Casimir bounds for Cr₇Ni as a singly bridged double cubane

Sites 1, 2, 3, 4, 6, 7, 8 are Cr³⁺ (s = 3/2); site 5 is Ni²⁺ (s = 1). H = Σ J Sᵢ·Sⱼ over 13 bonds (model values, cm⁻¹):
J = 20 on 5–6, 5–7, 5–8
J = 8 on 1–2, 1–3, 1–4, 2–3, 2–4, 3–4, 4–5, 6–7, 6–8, 7–8
Bound E₀, the lowest of its 49,152 energies, by splitting H into solvable pieces.

Bounds are rounded outwards (lower ones down, upper ones up). Gaps, the slack and its shares come from the printed numbers.

If H is a sum of pieces, E₀ is at least the sum of their lowest eigenvalues. S(A) sums the spins on the sites A, so S(A)² = Σ s(s+1) + 2Σ Sᵢ·Sⱼ. Two such spins of sizes a and b, coupled to c (written a ⊗ b → c), have S(A)·S(B) = [c(c+1) − a(a+1) − b(b+1)]/2. Images are under the 36 symmetries generated by (7 8), (6 7), (2 3) and (1 2).

Minimizing each bond, E₀ ≥ −9×8×(3/2)×(3/2 + 1) − 8×1×(3/2 + 1) − 3×20×1×(3/2 + 1) = −440. That would need S₄·S(1,2,3,5) = −3×3.75 − 2.5 = −13.75, below its minimum −9.75.

A star is a site with some of its neighbours. A linear program shares the couplings among stars:
  4 S₄·S(1,2,3,5) ≥ −4×(3/2)×(11/2 + 1) = −39
  4 S₅·S(4,6,7,8) ≥ −4×1×(6 + 1) = −28
  4 S₁·S(2,3,4) ≥ −4×(3/2)×(9/2 + 1) = −33; likewise S₂·S(1,3,4) and S₃·S(1,2,4)
  12 S₅·S(6,7,8) ≥ −12×1×(9/2 + 1) = −66
  4 S₆·S(5,7,8) ≥ −4×(3/2)×(4 + 1) = −30; likewise S₇·S(5,6,8) and S₈·S(5,6,7)
Pairs in several pieces get their full J: 2×4 = 8 on 1–2, 1–4, 4–5, 6–7; 12 + 2×4 = 20 on 5–6 (and pairs equivalent by symmetry). So E₀ ≥ −39 − 28 − 3×33 − 66 − 3×30 = −322. No weights do better: ⟨Sᵢ·Sⱼ⟩ = −2.75 on 1–2, 1–3, 1–4, 2–3, 2–4, 3–4; −1.5 on 4–5; −11/6 on 5–6, 5–7, 5–8; −17/6 on 6–7, 6–8, 7–8 obeys all such inequalities at this energy. But it makes S(1,2,3,4)² = 15 + 2×(−6×2.75) = −18, below its minimum 0.

Adding triangles and tetrahedra:
  8 S₅·S(4,6,7,8) ≥ −8×1×(6 + 1) = −56
  4 S(1,2,3,4)² ≥ 0
  4 S₅·S(6,7,8) ≥ −4×1×(9/2 + 1) = −22
  4 S(5,6,7,8)² ≥ 4×(1/2)×(3/2) = 3
Pairs in several pieces get their full J: 2×8 + 4 = 20 on 5–6. Subtract the squares' s(s+1) terms, 4×2 + 28×3.75 = 113. So E₀ ≥ −56 − 22 + 3 − 113 = −188. Bicliques such as S(1,2)·S(3,4) gain nothing.

S(A)², S(B)² and S(A)·S(B) commute, so mixed pieces are solvable too, bonded or not:
  8 S₅·S(4,6,7,8) + S(4,6,7,8)² is least at 1 ⊗ 4 → 3: 8×(−5) + 20 = −20
  4 S(1,2,3,4)² ≥ 0
  −2 S₄·S(6,7,8) + 0.6 S(6,7,8)² is least at 3/2 ⊗ 5/2 → 4: −2×3.75 + 0.6×8.75 = −2.25
  12 S₅·S(6,7,8) + 2.4 S(6,7,8)² is least at 1 ⊗ 5/2 → 3/2: 12×(−3.5) + 2.4×8.75 = −21
Pairs in several pieces get their full J: 2 − 2 = 0 on 4–6; 12 + 8 = 20 on 5–6; 4.8 + 2 + 1.2 = 8 on 6–7. Subtract the squares' s(s+1) terms, 29×3.75 = 108.75. So E₀ ≥ −20 − 2.25 − 21 − 108.75 = −152.

Any state's mean energy bounds E₀ from above. A collinear state with 2, 3, 5, 6 down frustrates 1–4, 2–3, 5–6, 7–8 and gives −2×30 − 6×18 − 12 + 3×18 + 30 = −96. In a coupled state Sᵢ acts as gᵢS(A) (projection theorem), with g = 1 at first. Joining A to B adds the energy K times the product S(A)·S(B), where K = Σ J gᵢgⱼ over the bonds between them:
  S₂ with S₃, 3/2 ⊗ 3/2 → 0: product (0 − 3.75 − 3.75)/2 = −3.75, K = 8, energy −30.
  S₆ with S₈, 3/2 ⊗ 3/2 → 1: product (2 − 3.75 − 3.75)/2 = −2.75, K = 8, energy −22; g scales by 1/2 and 1/2.
  S₄ with S(6,8), 3/2 ⊗ 1 → 5/2: product (8.75 − 3.75 − 2)/2 = 1.5, K = 0, energy 0; g scales by (3.75 + 1.5)/8.75 = 3/5 and 2/5.
  S₁ with S(4,6,8), 3/2 ⊗ 5/2 → 1: product (2 − 3.75 − 8.75)/2 = −5.25, K = 8×(3/5) = 4.8, energy −25.2; g scales by (3.75 − 5.25)/2 = −3/4 and 7/4.
  S(1,4,6,8) with S₇, 1 ⊗ 3/2 → 5/2: product (8.75 − 2 − 3.75)/2 = 1.5, K = 2×8×(7/20) = 5.6, energy 8.4; g scales by (2 + 1.5)/8.75 = 2/5 and 3/5.
  S(1,4,6,7,8) with S₅, 5/2 ⊗ 1 → 3/2: product (3.75 − 8.75 − 2)/2 = −3.5, K = 8×(21/50) + 2×20×(7/50) + 20×(3/5) = 20.96, energy −73.36.
So E₀ ≤ −30 − 22 − 25.2 + 8.4 − 73.36 = −142.16, with S = 3/2 carried by S(1,4…8).

method | certified E₀ | relative gap to −145.95
13 bonds | ≥ −440.00 | 201%
+ 46 stars | ≥ −322.00 | 121%
+ 10 triangles and tetrahedra | ≥ −188.00 | 29%
+ 6 bicliques | ≥ −188.00 | 29%
4 pieces as above | ≥ −152.00 | 4.1%
SDP, ⟨O†O⟩ ≥ 0 for O linear in the spins (8 moments, <0.1 s) | ≥ −176.91 | 21%
SDP, O quadratic (65 moments, <0.1 s) | ≥ −147.25 | 0.89%
collinear | ≤ −96.00 | 34%
coupled | ≤ −142.16 | 2.6%
diagonalization (blocks ≤ 1190, 1 s) | −145.96 to −145.95 | 0

Uncertified ⟨Sᵢ·Sⱼ⟩, averaged over images, in one of the degenerate ground states (coupled state in brackets): −1.25 (−1.25) on 1–2, −1.16 (−1.05) on 1–4, −1.23 (−1.47) on 4–5, −1.14 (−1.03) on 5–6, −0.42 (−0.57) on 6–7. The last split's slack, −145.95 + 152 = 6.05, divides among its pieces by how far their means in that state (from unrounded correlations) exceed their minima:
piece | mean | minimum | share with images
4 S(1,2,3,4)² | 2.23 | 0 | 37%
−2 S₄·S(6,7,8) + 0.6 S(6,7,8)² | −0.65 | −2.25 | 26%
8 S₅·S(4,6,7,8) + S(4,6,7,8)² | −18.78 | −20 | 20%
12 S₅·S(6,7,8) + 2.4 S(6,7,8)² | −20.01 | −21 | 16%
Rounding makes the shares total 99%.

Diagonalization finds S = 3/2 for the ground state. It puts other total spins, led by 1/2, above −145.77, so at least 0.18 cm⁻¹ higher.